Two strictly correlated electrons in a dot of 15 squares

In the continuous plane, the density ρ is constant on unit squares, listed with their lowest corners: A (1,0) 0.1, B (2,0) 0.1, C (3,0) 0.2, D (4,0) 0.15, E (1,1) 0.1, F (2,1) 0.05, G (3,1) 0.2, H (4,1) 0.2, J (5,1) 0.05, K (0,2) 0.25, L (1,2) 0.1, M (2,2) 0.05, P (3,2) 0.2, Q (4,2) 0.2, R (5,2) 0.05. Pairs at distance d repel with w = 1/d. V is the least mean repulsion of any plan, a joint distribution of the 2 positions with density ρ.

Bounds on V are rounded outwards (lower ones down, upper ones up). Gaps come from the printed numbers.

With ∫rρ = (6.2, 3.3) and ∫r²ρ ≈ 30.63, the mean d² of a pair is at most 2(30.63 − 49.33/2) ≈ 11.9, which would need a fixed centre of mass. As w is falling and convex in d², V ≥ 0.289.

A plan on cell centres becomes a continuous one, with the same distances, when all particles slide together across their cells. This one gives V ≤ 0.351:
probability | cells | d² | repulsion, rounded
0.1 | AQ | 13 | 0.277
0.1 | BQ | 8 | 0.354
0.15 | CP | 4 | 0.500
0.05 | CR | 8 | 0.354
0.05 | DL | 13 | 0.277
0.05 | DM | 8 | 0.354
0.05 | DP | 5 | 0.447
0.1 | EH | 9 | 0.333
0.05 | FJ | 9 | 0.333
0.2 | GK | 10 | 0.316
0.05 | HK | 17 | 0.243
0.05 | HL | 10 | 0.316

For a lower bound, take any plan and round each coordinate up or down at random, independently and without bias, to a mesh of spacing h. That adds a variance of h²/6 on average, so if w″ ≤ κ the repulsion rises by at most κh²/6 for each pair and axis, or κh²/3 in all. Lowering 1/d to (3c² − d²)/(2c³) for d < c makes κ = 2/c³. Whatever the plan, each cell's weight goes equally to its corners, giving node occupations m. So for any potential u on the nodes, the rounded plan costs at least the mesh bound, Σmu + min(repulsion − Σu), minimized over all their configurations. For h = 1 and c = 3.1, with an optimal u rounded:
y = 0, x = 1, 2, 3, 4, 5: m = 0.025, 0.05, 0.075, 0.0875, 0.0375; u = 0.037, 0.108, 0.147, 0.132, 0.09
y = 1, x = 1, 2, 3, 4, 5, 6: m = 0.05, 0.0875, 0.1375, 0.1875, 0.1, 0.0125; u = 0.076, 0.15, 0.21, 0.193, 0.129, 0.055
y = 2, x = 0, 1, 2, 3, 4, 5, 6: m = 0.0625, 0.1125, 0.075, 0.125, 0.2, 0.125, 0.025; u = 0.01, 0.083, 0.157, 0.227, 0.21, 0.136, 0.063
y = 3, x = 0, 1, 2, 3, 4, 5, 6: m = 0.0625, 0.0875, 0.0375, 0.0625, 0.1, 0.0625, 0.0125; u = 0, 0.054, 0.115, 0.154, 0.139, 0.097, 0.037
Rounded down, Σmu is 0.2776 and the minimum is 0.0295, with particles at (2, 1) and (6, 2).

Finer meshes, with upper bounds from sliding plans across cells of side h (the best of which stands for V in gap/V), give
h | nodes | c | mesh bound | κh²/3, rounded up | V ≥ | V ≤ | gap/V | time
1 | 25 | 3.1 | 0.307 | 0.023 | 0.284 | 0.351 | 20% | 0.02 s
1/2 | 79 | 2.8 | 0.3215 | 0.0076 | 0.3139 | 0.3344 | 6.2% | 0.03 s
1/3 | 163 | 2.6 | 0.3261 | 0.0043 | 0.3218 | 0.3315 | 2.9% | 0.07 s
1/4 | 277 | 2.6 | 0.3267 | 0.0024 | 0.3243 | 0.3304 | 1.9% | 0.1 s
1/6 | 595 | 2.5 | 0.32827 | 0.00119 | 0.32708 | 0.32984 | 0.84% | 0.7 s
1/8 | 1033 | 2.5 | 0.32840 | 0.00067 | 0.32773 | 0.32954 | 0.55% | 2 s

Averages over the finest plan (uncertified):
one electron in | its partner's position | distance
A, around (1.5, 0.5) | (4.1, 2.2) | 3.1
B, around (2.5, 0.5) | (4.5, 2.5) | 2.9
C, around (3.5, 0.5) | (3.2, 2.8) | 2.8
D, around (4.5, 0.5) | (2.5, 2.4) | 2.9
E, around (1.5, 1.5) | (4.7, 1.7) | 3.2
F, around (2.5, 1.5) | (5.3, 1.8) | 2.9
G, around (3.5, 1.5) | (1.7, 2.4) | 3.3
H, around (4.5, 1.5) | (1.2, 1.9) | 3.4
J, around (5.5, 1.5) | (2.7, 1.7) | 2.8
K, around (0.5, 2.5) | (3.8, 1.4) | 3.5
L, around (1.5, 2.5) | (4.4, 0.9) | 3.3
M, around (2.5, 2.5) | (4.5, 0.6) | 2.9
P, around (3.5, 2.5) | (3.3, 0.2) | 2.7
Q, around (4.5, 2.5) | (2.4, 0.6) | 2.9
R, around (5.5, 2.5) | (3.0, 1.2) | 2.9